Ground-state phase diagram of the Ising model on the NbO net

The infinite NbO net consists of the integer points (x, y, z) with one or two odd coordinates, with metric R² = x² + y² + z². Each site has a spin σ = ±1, and H = Σ J σᵢσⱼ, counting each pair once, with couplings labelled by symmetry class.

class | R² | example | pairs per site
1 | 1 | (1,0,0) to (1,1,0) | 2
2 | 2 | (1,0,0) to (0,1,0) | 4
4′ | 4 | (−1,0,0) to (1,0,0), no site at its midpoint | 1

Bound the ground-state energy per site, E₀, for all real J₁, J₂ and J₄′.

With spatial averages C = ⟨σᵢσⱼ⟩, the energy per site is E = 2J₁C₁ + 4J₂C₂ + J₄′C₄′. An inequality that holds in every state of a small cluster can be averaged over all the cluster's symmetry images. That makes it a linear constraint on these moments in any configuration, periodic or not. Below, a, b, c, … are the values on a cluster's sites, in order, and brackets give the classes of their pairs.

On the right triangle a (1,0,0), b (0,1,0), c (1,1,0) [ac, bc in class 1; ab in 2], ⟨(a+b−c)²⟩ = 3 − 4C₁ + 2C₂ ≥ 1, as the sum is odd, so L₁ = 1 − 2C₁ + C₂ ≥ 0.
On the right triangle a (−1,0,0), b (1,0,0), c (0,1,0) [ac, bc in 2; ab in 4′], (a+b−c)² ≥ 1 gives L₂ = 1 − 2C₂ + C₄′ ≥ 0.
On (1,0,0), (0,1,0), (0,0,1) [all pairs in class 2], (a+b+c)² ≥ 1 gives L₃ = 1 + 3C₂ ≥ 0.
On the sites of L₁, (a+b+c)² ≥ 1 gives L₄ = 1 + 2C₁ + C₂ ≥ 0.
On a (0,−1,0), b (−1,0,0), c (1,0,0), d (0,1,0), e (0,0,1) [ab, ac, ae, bd, be, cd, ce, de in 2; ad, bc in 4′], ⟨(a+b+c+d+e)²⟩ = 5 + 16C₂ + 4C₄′ ≥ 1, so L₅ = 1 + 4C₂ + C₄′ ≥ 0.

These, with the obvious 1 − C₄′ ≥ 0, enclose a polytope with 8 vertices. As E is linear, its least value at a vertex bounds E₀ from below.

vertex | k with Lₖ = 0 | C₁ | C₂ | C₄′ | E
I | 1, 2 | 1 | 1 | 1 | 2J₁ + 4J₂ + J₄′
II | 3, 4 | −1/3 | −1/3 | 1 | (3J₄′ − 2J₁ − 4J₂)/3
III | 1, 3 | 1/3 | −1/3 | 1 | (2J₁ − 4J₂ + 3J₄′)/3
IV | 3, 4, 5 | −1/3 | −1/3 | 1/3 | (J₄′ − 2J₁ − 4J₂)/3
V | 2, 4 | −1 | 1 | 1 | 4J₂ + J₄′ − 2J₁
VI | 1, 3, 5 | 1/3 | −1/3 | 1/3 | (2J₁ − 4J₂ + J₄′)/3
VII | 1, 2, 5 | 1/2 | 0 | −1 | J₁ − J₄′
VIII | 2, 4, 5 | −1/2 | 0 | −1 | −J₁ − J₄′

Periodic structures realize these:
I: σ = +1 everywhere.
II: σ = +1 only where y + z ≡ 0 mod 2 (3-site cell).
III: σ = −1 only at (0,0,1), (1,0,1), with periods (2,0,0), (0,2,0), (0,0,2) (6-site cell).
IV: σ = −1 only at (1,0,0), (0,0,1), (0,1,1), with periods (1,1,1), (1,−1,1), (2,0,−2) (6-site cell).
V: σ = −1 only where x + y + z ≡ 0 mod 2 (6-site cell).
VI: σ = −1 only at (0,1,0), (0,0,1), (0,1,1), (0,1,2), (1,1,2), (0,1,3), with periods (2,2,0), (2,0,2), (0,2,2) (12-site cell).
VII: σ = −1 only at (1,0,0), (0,1,0), (1,1,0), (1,2,0), (1,3,0), (0,0,1), (1,0,1), (2,0,1), (3,0,1), (0,1,1), (0,1,2), (0,1,3), with periods (2,2,2), (2,−2,2), (−2,2,2) (24-site cell).
VIII: σ = −1 only at (1,0,0), (0,1,0), (3,1,0), (1,2,0), (0,0,1), (2,0,1), (2,1,1), (1,2,1), (0,3,1), (0,1,2), (1,1,2), (1,0,3), with periods (2,2,2), (2,−2,2), (−2,2,2) (24-site cell).

As all 8 are realized, the bound is always exact. A realized vertex is a ground state wherever no adjacent vertex (in brackets) is lower, for example:
II: J₁ ≥ 0 (III), J₄′ ≤ 0 (IV), 4J₂ ≥ J₁ (V).
III: J₁ + 4J₂ ≥ 0 (I), J₁ ≤ 0 (II), J₄′ ≤ 0 (VI).
IV: J₄′ ≥ 0 (II), J₁ ≥ 0 (VI), 4J₂ ≥ J₁ + 4J₄′ (VIII).
V: J₁ ≥ 0 (I), J₁ ≥ 4J₂ (II), J₁ ≥ 4J₂ + 2J₄′ (VIII).
VI: J₄′ ≥ 0 (III), J₁ ≤ 0 (IV), J₁ + 4J₂ ≥ 4J₄′ (VII).
VII: J₁ + 4J₂ + 2J₄′ ≥ 0 (I), 4J₄′ ≥ J₁ + 4J₂ (VI), J₁ ≤ 0 (VIII).
VIII: J₁ + 4J₄′ ≥ 4J₂ (IV), 4J₂ + 2J₄′ ≥ J₁ (V), J₁ ≥ 0 (VII).

The last table starts from the box in which each moment has its own range, and admits the Lₖ by cluster size. It counts the region's vertices and those that a structure realizes. The searches whose results were kept took 0.8 s.

inequalities | vertices | realized | relative volume
none | 8 | 2 | 4.66
up to 3 sites | 8 | 6 | 1.10
up to 5 sites | 8 | 8 | 1.00